Anticommutation bounds for the XY model on a 15-site fragment of the honeycomb lattice

With Pauli matrices X, Y, Z on 15 sites, H is the sum of
3XᵢXⱼ − YᵢYⱼ on i–j = 1–2, 1–3, 3–5, 4–7, 5–6, 5–8, 6–9, 7–8, 7–10, 8–11, 9–12, 11–12, 11–13, 13–14, 14–15
Bound its lowest eigenvalue E₀.

Bounds, including those on the stars' eigenvalues, are rounded outwards (lower ones down, upper ones up). Percentages come from the printed bounds.

The 30 terms alone give E₀ ≥ −15×3 − 15×1 = −60. If strings P anticommute in pairs, (Σ cP)² = Σ c². Split H into such groups, and add up their minima:
  3X₁X₂ − Y₁Y₃ ≥ −√10
  −Y₁Y₂ + 3X₁X₃ ≥ −√10
  3X₃X₅ − Y₅Y₈ ≥ −√10
  −Y₃Y₅ + 3X₅X₈ ≥ −√10
  3X₄X₇ − Y₇Y₈ ≥ −√10
  −Y₄Y₇ + 3X₇X₁₀ ≥ −√10
  3X₅X₆ − Y₆Y₉ ≥ −√10
  −Y₅Y₆ + 3X₆X₉ ≥ −√10
  3X₇X₈ − Y₇Y₁₀ ≥ −√10
  3X₈X₁₁ − Y₁₁Y₁₃ ≥ −√10
  −Y₈Y₁₁ + 3X₁₁X₁₃ ≥ −√10
  3X₉X₁₂ − Y₁₁Y₁₂ ≥ −√10
  −Y₉Y₁₂ + 3X₁₁X₁₂ ≥ −√10
  3X₁₃X₁₄ − Y₁₄Y₁₅ ≥ −√10
  −Y₁₃Y₁₄ + 3X₁₄X₁₅ ≥ −√10
So E₀ ≥ −15×√10 ≥ −47.435.

Or split H into stars, each with half of each of one site's bonds. Their lowest eigenvalues are at least −3.163 for {1,3,6,9,12,13,14}, −2 for {2,4,10,15} and −4.646 for {5,7,8,11}, so E₀ ≥ −48.725.

From above, take a stabilizer state with X₁X₂ = X₁X₃ = X₃X₅ = X₄X₇ = X₅X₆ = X₅X₈ = X₆X₉ = X₇X₈ = X₇X₁₀ = X₈X₁₁ = X₉X₁₂ = X₁₁X₁₃ = X₁₃X₁₄ = X₁₄X₁₅ = −1. Then X₁₁X₁₂ = X₅X₆·X₅X₈·X₆X₉·X₈X₁₁·X₉X₁₂ = −1. The other 15 terms average 0, as each anticommutes with one of these (Y₁Y₂ with X₁X₃, Y₁Y₃ with X₁X₂, Y₃Y₅ with X₁X₃, Y₄Y₇ with X₇X₈, Y₅Y₆ with X₃X₅, Y₅Y₈ with X₃X₅, Y₆Y₉ with X₅X₆, Y₇Y₈ with X₄X₇, …). So E₀ ≤ −15×3 = −45.

A Lanczos vector on 32,768 states certifies E₀ ≤ −46.17909. Relative to that upper bound, the groups are 2.7% off, the stars 5.5% and the stabilizer state 2.6%. A moment bound minimizes ⟨H⟩ requiring only ⟨O†O⟩ ≥ 0, for O in the span of 1 and:
  the 45 single Paulis (156 moments after symmetry): no gain over −60
  the 30 terms, knowing only which anticommute (Lovász): E₀ ≥ −47.435, 2.7% off
  the terms, with their true products (198 moments): E₀ ≥ −47.435, 2.7% off
  + all strings on a site or bond (951 moments, 0.7 s): E₀ ≥ −46.365, 0.40% off
  + products of touching terms (1887 moments, 3 s): E₀ ≥ −46.191, 0.026% off

Uncertified means of each type of term:
term | Lovász | last relaxation | a ground state
XX | −0.949 | −0.973 | −0.974
YY | 0.316 | 0.160 | 0.157